Cluster expansion of a lattice gas on the checkerboard lattice: how to share the energy among clusters

The infinite checkerboard lattice consists of the integer points (x, y) with x + y odd, with metric R² = x² + y². Only symmetries that also keep the grid of points with x and y both even count. Each site has an occupation n = 0 or 1, and H = Σ V nᵢnⱼ + Σ W nᵢnⱼnₖ − Σ μ nᵢ, counting each pair once, with couplings labelled by symmetry class. W acts on every image of the right triangle (−1,0), (1,0), (0,1) (2 per site).

class | R² | example | pairs per site
1 | 2 | (1,0) to (0,1) | 2
2 | 4 | (−1,0) to (1,0) | 1
2′ | 4 | (0,1) to (2,1) | 1

Bound the ground-state energy per site, E₀, for (V₁, V₂, V₂′, W, μ) = (6, 2, 4, −1, 5), (5, 3, 4, 1, 25) and (4, 1, 4, 2, 26).

With spatial averages θ = ⟨n⟩, P = ⟨nᵢnⱼ⟩ and T = ⟨nᵢnⱼnₖ⟩, the energy per site is E = 2V₁P₁ + V₂P₂ + V₂′P₂′ + 2WT − μθ. If a cluster's energy ε averages to E over its symmetry images, then E₀ ≥ min ε. Equal shares divide each coefficient by the number of such terms in the cluster. Optimized shares, from a linear program, move weight between terms that are congruent under the lattice's symmetries. Consistent marginals also allow differences of congruent products that are not in H, which average to zero too. Every bound is checked exactly on all states. The clusters need not be nested, and a site's letter also stands for its value.

sites | cluster | terms in θ, P₁, P₂, P₂′, T | states up to symmetry
5 | a (0,−1), b (2,−1), c (1,0), d (0,1), e (2,1) | 5, 4, 2, 2, 2 | 14
7 | a (0,−1), b (2,−1), c (−1,0), d (1,0), e (3,0), f (0,1), g (2,1) | 7, 8, 4, 2, 8 | 48
9 | a (1,−2), b (0,−1), c (2,−1), d (−1,0), e (1,0), f (3,0), g (0,1), k (2,1), l (1,2) | 9, 12, 4, 4, 8 | 168
12 | a (0,−1), b (2,−1), c (−1,0), d (1,0), e (3,0), f (0,1), g (2,1), k (−1,2), l (1,2), m (3,2), o (0,3), p (2,3) | 12, 16, 8, 6, 16 | 570

The 5-site cluster can be checked by hand. The table below lists its states up to symmetry, with their sums of the terms in θ, P₁, P₂, P₂′, T, and their energies.
For (6, 2, 4, −1, 5), equal shares for (θ, P₁, P₂, P₂′, T) are (−1, 3, 1, 2, −1), which gives ε₁ ≥ −2. Adding (1/6)(a + b + d + e) − (2/3)c, which averages to 0, gives ε₁′ ≥ −5/3.
For (5, 3, 4, 1, 25), equal shares are (−5, 5/2, 3/2, 2, 1), which gives ε₂ ≥ −13. Adding (1/2)(a + b + d + e) − 2c, which averages to 0, gives ε₂′ ≥ −11.
For (4, 1, 4, 2, 26), equal shares are (−26/5, 2, 1/2, 2, 2), which gives ε₃ ≥ −79/5. Adding (7/10)(a + b + d + e) − (14/5)c, which averages to 0, gives ε₃′ ≥ −13.

abcde | sums of its terms | ε₁ | 6ε₁′ | 2ε₂ | 2ε₂′ | 10ε₃ | 2ε₃′
00000 | 0, 0, 0, 0, 0 | 0 | 0 | 0 | 0 | 0 | 0
00001 | 1, 0, 0, 0, 0 | −1 | −5 | −10 | −9 | −52 | −9
00011 | 2, 0, 0, 1, 0 | 0 | 2 | −16 | −14 | −84 | −14
00100 | 1, 0, 0, 0, 0 | −1 | −10 | −10 | −14 | −52 | −16
00101 | 2, 1, 0, 0, 0 | 1 | 3 | −15 | −18 | −84 | −21
00111 | 3, 2, 0, 1, 0 | 5 | 28 | −16 | −18 | −96 | −22
01001 | 2, 0, 1, 0, 0 | −1 | −4 | −17 | −15 | −99 | −17
01010 | 2, 0, 0, 0, 0 | −2 | −10 | −20 | −18 | −104 | −18
01011 | 3, 0, 1, 1, 0 | 0 | 3 | −23 | −20 | −131 | −22
01101 | 3, 2, 1, 0, 1 | 3 | 16 | −15 | −17 | −91 | −21
01110 | 3, 2, 0, 0, 0 | 3 | 16 | −20 | −22 | −116 | −26
01111 | 4, 3, 1, 1, 1 | 7 | 41 | −16 | −17 | −103 | −22
11011 | 4, 0, 2, 2, 0 | 2 | 16 | −26 | −22 | −158 | −26
11111 | 5, 4, 2, 2, 2 | 11 | 66 | −12 | −12 | −90 | −18

For (6, 2, 4, −1, 5), take particles only at (0,1), with periods (2,2), (2,−2) (4-site √2×√2 cell). Its moments (θ, P₁, P₂, P₂′, T) are (1/4, 0, 0, 0, 0), so E₀ ≤ −5/4. The table gives a lowest state of each cluster under equal shares, and its lower bounds. Gaps, in brackets, are relative to the ordering energy (a uniformly random configuration’s energy minus this one’s), 7/4 + 5/4 = 3. Consistent marginals gain nothing over optimized shares on these clusters.

sites | lowest state | equal | optimized
5 | 01010 | −2 (25%) | −5/3 (14%)
7 | 0110001 | −23/14 (13%) | −4/3 (2.8%)
9 | 100101001 | −20/9 (32%) | −5/4
12 | 011000000110 | −5/3 (14%) | −5/4

So E₀ = −5/4. On 5 sites equal shares pick 01010, which, averaged over the cluster's symmetries, gives ⟨c⟩ = 0 but ⟨a⟩ = 1/2, although these are congruent.

For (5, 3, 4, 1, 25), take particles only where x + y ≡ 1 mod 4 (4-site √2×√2 cell). Its moments are (1/2, 1/4, 0, 0, 0), so E₀ ≤ −10. Gaps, in brackets, are relative to the ordering energy, −8 + 10 = 2. Consistent marginals gain nothing over optimized shares on these clusters.

sites | lowest state | equal | optimized
5 | 11011 | −13 (150%) | −11 (50%)
7 | 0110110 | −165/14 (89%) | −61/6 (8.3%)
9 | 101101101 | −40/3 (167%) | −10
12 | 111010010111 | −23/2 (75%) | −10

So E₀ = −10.

For (4, 1, 4, 2, 26), take vacancies only at (0,1), with periods (2,2), (2,−2) (4-site √2×√2 cell). Its moments are (3/4, 1/2, 1/2, 1/2, 1/4), so E₀ ≤ −12. Gaps, in brackets, are relative to the ordering energy, −37/4 + 12 = 11/4. Consistent marginals gain nothing over optimized shares on these clusters.

sites | lowest state | equal | optimized
5 | 11011 | −79/5 (138%) | −13 (36%)
7 | 0111110 | −183/14 (39%) | −73/6 (6.1%)
9 | 101101101 | −44/3 (97%) | −12
12 | 111010011111 | −157/12 (39%) | −12

So E₀ = −12.

The linear programs for the two largest clusters took 0.07 s on 9 sites and 0.2 s on 12 sites.